Local energies for the quantum dimer model on a graph of twelve sites and 22 bonds

The bonds ⟨ij⟩ are 1–2, 1–3, 2–3, 2–4, 2–5, 2–6, 3–6, 3–7, 3–8, 4–5, 5–6, 5–9, 5–10, 6–8, 6–10, 6–11, 7–8, 8–11, 9–10, 9–12, 10–11, 10–12. The states are the coverings of all sites by disjoint bonds. Each way of re-pairing two dimers has amplitude −t, and adds v to the energy of the covering that allows it. Enclose the lowest eigenvalue E₀ for
  (a) t = 1; v = −4
  (b) t = 3; v = 5
  (c) t = 1; v = 5

Bounds are rounded outwards (lower ones down, upper ones up). Percentages come from the rounded numbers as printed.

(a) No off-diagonal element is positive, so by Perron–Frobenius some ground state is nonnegative and has every symmetry. The amplitudes are ψ₁ on [1–2 3–6 4–5 7–8 9–12 10–11], ψ₂ on [1–2 3–7 4–5 6–8 9–12 10–11], ψ₃ on [1–2 3–7 4–5 6–10 8–11 9–12], ψ₄ on [1–3 2–4 5–6 7–8 9–12 10–11], ψ₅ on [1–3 2–4 5–9 6–11 7–8 10–12], ψ₆ on [1–3 2–4 5–10 6–11 7–8 9–12], ψ₇ on [1–3 2–6 4–5 7–8 9–12 10–11]. On the amplitudes, H acts as
  (Hψ)₁ = −8ψ₁ − ψ₂ − ψ₇
  (Hψ)₂ = −ψ₁ − 8ψ₂ − ψ₃
  (Hψ)₃ = −ψ₂ − 4ψ₃
  (Hψ)₄ = −8ψ₄ − ψ₆ − ψ₇
  (Hψ)₅ = −4ψ₅ − ψ₆
  (Hψ)₆ = −ψ₄ − ψ₅ − 8ψ₆
  (Hψ)₇ = −ψ₁ − ψ₄ − 8ψ₇
The row sums are −10, −10, −5, −10, −5, −10, −10, so E₀ ≥ −10 (Gershgorin).

For any positive ψ, the lowest level is a weighted average of the entry-by-entry ratios Hψ/ψ, as the overlap of ψ with that nonnegative ground state shows. So the least ratio is a lower bound (Barta), while ⟨H⟩ is an upper bound. ψ = (14, 9, 2, 14, 2, 9, 16) gives Hψ = (−137, −88, −17, −137, −17, −88, −156), with ratios of about −9.79, −9.78, −8.5, −9.79, −8.5, −9.78, −9.75. The least gives E₀ ≥ −137/14 ≥ −9.7858, and ⟨H⟩ = (−1918 − 792 − 34 − 1918 − 34 − 792 − 2496)/(196 + 81 + 4 + 196 + 4 + 81 + 256) = −3992/409 ≤ −9.7603.

ψ = (60, 38, 7, 60, 7, 38, 68) gives Hψ = (−586, −371, −66, −586, −66, −371, −664), with ratios of about −9.77, −9.76, −9.43, −9.77, −9.43, −9.76, −9.76. The least gives E₀ ≥ −293/30 ≥ −9.7667, and ⟨H⟩ = (−35160 − 14098 − 462 − 35160 − 462 − 14098 − 45152)/(3600 + 1444 + 49 + 3600 + 49 + 1444 + 4624) ≤ −9.7631.

Hence −9.7667 ≤ E₀ ≤ −9.7631, a gap of 0.20% of the trial energy's depth below the best unsymmetrized configuration (at −8). Numerically (uncertified) E₀ ≈ −9.76328, so the lower bound has 95% of the slack.

(b) Now
  (Hψ)₁ = 10ψ₁ − 3ψ₂ − 3ψ₇
  (Hψ)₂ = −3ψ₁ + 10ψ₂ − 3ψ₃
  (Hψ)₃ = −3ψ₂ + 5ψ₃
  (Hψ)₄ = 10ψ₄ − 3ψ₆ − 3ψ₇
  (Hψ)₅ = 5ψ₅ − 3ψ₆
  (Hψ)₆ = −3ψ₄ − 3ψ₅ + 10ψ₆
  (Hψ)₇ = −3ψ₁ − 3ψ₄ + 10ψ₇
The row sums are 4, 4, 2, 4, 2, 4, 4, so E₀ ≥ 2.

ψ = (3, 4, 6, 3, 6, 4, 3) gives Hψ = (9, 13, 18, 9, 18, 13, 12), with ratios 3, 3.25, 3, 3, 3, 3.25, 4. The least gives E₀ ≥ 3, and ⟨H⟩ = (27 + 52 + 108 + 27 + 108 + 52 + 36)/(9 + 16 + 36 + 9 + 36 + 16 + 9) = 410/131 ≤ 3.1298.

ψ = (8, 11, 17, 8, 17, 11, 7) gives Hψ = (26, 35, 52, 26, 52, 35, 22), with ratios of about 3.25, 3.18, 3.06, 3.25, 3.06, 3.18, 3.14. The least gives E₀ ≥ 52/17 ≥ 3.0588, and ⟨H⟩ = (208 + 385 + 884 + 208 + 884 + 385 + 154)/(64 + 121 + 289 + 64 + 289 + 121 + 49) = 3108/997 ≤ 3.1174.

ψ = (24, 34, 54, 24, 54, 34, 21) gives Hψ = (75, 106, 168, 75, 168, 106, 66), with ratios of about 3.125, 3.12, 3.11, 3.125, 3.11, 3.12, 3.14. The least gives E₀ ≥ 28/9 ≥ 3.1111, and ⟨H⟩ = (1800 + 3604 + 9072 + 1800 + 9072 + 3604 + 1386)/(576 + 1156 + 2916 + 576 + 2916 + 1156 + 441) = 4334/1391 ≤ 3.1158.

Hence 3.1111 ≤ E₀ ≤ 3.1158, a gap of 0.25% of the trial energy's depth below the best unsymmetrized configuration (at 5). Numerically E₀ ≈ 3.11572, so the lower bound has 98% of the slack.

(c) Now
  (Hψ)₁ = 10ψ₁ − ψ₂ − ψ₇
  (Hψ)₂ = −ψ₁ + 10ψ₂ − ψ₃
  (Hψ)₃ = −ψ₂ + 5ψ₃
  (Hψ)₄ = 10ψ₄ − ψ₆ − ψ₇
  (Hψ)₅ = 5ψ₅ − ψ₆
  (Hψ)₆ = −ψ₄ − ψ₅ + 10ψ₆
  (Hψ)₇ = −ψ₁ − ψ₄ + 10ψ₇
The row sums are 8, 8, 4, 8, 4, 8, 8, so E₀ ≥ 4.

ψ = (1, 1, 4, 1, 4, 1, 1) gives Hψ = (8, 5, 19, 8, 19, 5, 8), with ratios 8, 5, 4.75, 8, 4.75, 5, 8. The least gives E₀ ≥ 19/4 = 4.75, and ⟨H⟩ = (8 + 5 + 76 + 8 + 76 + 5 + 8)/(1 + 1 + 16 + 1 + 16 + 1 + 1) = 186/37 ≤ 5.0271.

ψ = (1, 4, 19, 1, 19, 4, 1) gives Hψ = (5, 20, 91, 5, 91, 20, 8), with ratios of about 5, 5, 4.79, 5, 4.79, 5, 8. The least gives E₀ ≥ 91/19 ≥ 4.7894, and ⟨H⟩ = (5 + 80 + 1729 + 5 + 1729 + 80 + 8)/(1 + 16 + 361 + 1 + 361 + 16 + 1) = 3636/757 ≤ 4.8032.

ψ = (4, 18, 89, 4, 89, 18, 2) gives Hψ = (20, 87, 427, 20, 427, 87, 12), with ratios of about 5, 4.83, 4.80, 5, 4.80, 4.83, 6. The least gives E₀ ≥ 427/89 ≥ 4.7977, and ⟨H⟩ = (80 + 1566 + 38003 + 80 + 38003 + 1566 + 24)/(16 + 324 + 7921 + 16 + 7921 + 324 + 4) ≤ 4.7999.

Hence 4.7977 ≤ E₀ ≤ 4.7999, a gap of 1.1% of the trial energy's depth below the best unsymmetrized configuration (at 5). Numerically E₀ ≈ 4.79971, so the lower bound has 91% of the slack.